Effective mass along ∇y from the ground state's density, in a rectangular lattice with plane group pm

In the infinite continuum, H = −∇² + (∇²√ρ)/√ρ has ground state √ρ, where

ρ = 1 − 0.2 C₁ + 0.4 C₂ + 0.6 C₃
C₁ = cos x
C₂ = sin y
C₃ = cos x cos y

The coordinates are the phases of the reciprocal basis vectors, in which ∇² = ∂x² + 2∂y². For small k along ∇y the lowest band is φ|k|². Bound φ = m/m*, which is also a mean-field condensate's superfluid fraction at this density.

Bounds are rounded outwards (lower ones down, upper ones up). Percentages come from the printed numbers.

For periodic u, the state √ρ exp(iκ(y + u)) has energy κ²J, where J = ⟨ρ|∇(y + u)|²⟩ is a mean over the cell. The best u is exact to order κ², so φ = min J/2. Subdividing the cell proves 0.07 ≤ ρ ≤ 1.93, so φ ≥ 0.07. By Cauchy–Schwarz, any conserved current also gives a lower bound. A uniform one gives φ ≥ 1/⟨1/ρ⟩ ≥ 0.71, and straight streamlines (Leggett) the mean of each line's harmonic mean, φ ≥ 0.79. At fixed y, ρ averages to 1 + 0.4 sin y, so the best u(y) gives the harmonic mean of that, φ ≤ 0.92.

Any u has a residual r = ∇·ρ∇(y + u), and correcting it would lower J by exactly ⟨r (−∇·ρ∇)⁻¹ r⟩. Replacing ρ there by its extremes puts the minimum between J − R/0.07 and J − R/1.93, where R = ⟨r (−∇²)⁻¹ r⟩. These nine waves are needed, with −∇²f = tf:

wave | t | mean square
f₁ = cos y | 2 | 1/2
f₂ = cos x sin y | 3 | 1/4
f₃ = cos x | 1 | 1/2
f₄ = sin y | 2 | 1/2
f₅ = cos x cos y | 3 | 1/4
f₆ = cos 2x sin y | 6 | 1/4
f₇ = sin 2y | 8 | 1/2
f₈ = cos x cos 2y | 9 | 1/4
f₉ = cos 2x sin 2y | 12 | 1/4

∇y·∇C₁ = 0, ∇y·∇C₂ = 2 f₁ and ∇y·∇C₃ = −2 f₂. So u = 0 has r = 0.8 f₁ − 1.2 f₂ and R = 0.8²×(1/2)/2 + 1.2²×(1/4)/3 ≈ 0.2800, giving −1.00 ≤ φ ≤ 0.93, which gains nothing from below. Next vary u in f₁ and f₂.

−∇·(C₁∇f₁) = 2 f₅
−∇·(C₂∇f₁) = 2 f₇
−∇·(C₃∇f₁) = 2 f₈
−∇·(C₁∇f₂) = f₄ + 2 f₆
−∇·(C₂∇f₂) = (1/2) f₃ − (5/2) f₈
−∇·(C₃∇f₂) = f₇ + (3/2) f₉

With coefficients c₁ and c₂, J = 2 − 0.8 c₁ + 0.6 c₂ + c₁² + 0.75 c₂². Near its minimum, u = 0.4 f₁ − 0.4 f₂ has J ≈ 1.720 and
r = 0.08 f₃ − 0.08 f₄ + 0.16 f₅ − 0.16 f₆ − 0.08 f₇ − 0.88 f₈ + 0.36 f₉.
Then R ≈ 0.0326 (its largest parts being 66% from f₈, 9.8% from f₃ and 8.3% from f₉), so 0.62 ≤ φ ≤ 0.86. The best u has the symmetry of ∇y·∇ρ, and all such waves up to a cutoff give:

symmetrized waves in u | J/2 ≤ | φ ≥ | φ ≤ | width/(1 − φ) | time
5 with t ≤ 3 | 0.86 | 0.66 | 0.85 | 116% | 1 ms
13 with t ≤ 9 | 0.843 | 0.787 | 0.841 | 33% | 0.6 ms
30 with t ≤ 24 | 0.8370 | 0.8289 | 0.8367 | 4.7% | 0.7 ms
71 with t ≤ 57 | 0.83594 | 0.83494 | 0.83590 | 0.58% | 1 ms
159 with t ≤ 134 | 0.835780 | 0.835734 | 0.835779 | 0.027% | 3 ms
351 with t ≤ 304 | 0.83577189 | 0.83577120 | 0.83577186 | 0.00040% | 10 ms

So 1.19649876 ≤ m*/m ≤ 1.19649972. Second order in ρ − 1 gives 1 − 0.2800/2, which is provably too high, by about 15% of 1 − φ. Along ∇x, φ lies in [0.942, 0.943], so that direction is lighter.

Changing the modulation gives:

ρ | second order | certified φ
1 − 0.1 C₁ + 0.2 C₂ + 0.3 C₃ | 0.965 | [0.963, 0.964]
1 + 0.4 C₂ + 0.6 C₃ | 0.860 | [0.842, 0.843]
1 − 0.2 C₁ + 0.6 C₃ | 0.940 | [0.934, 0.935]
1 − 0.2 C₁ + 0.4 C₂ | 0.920 | [0.915, 0.916]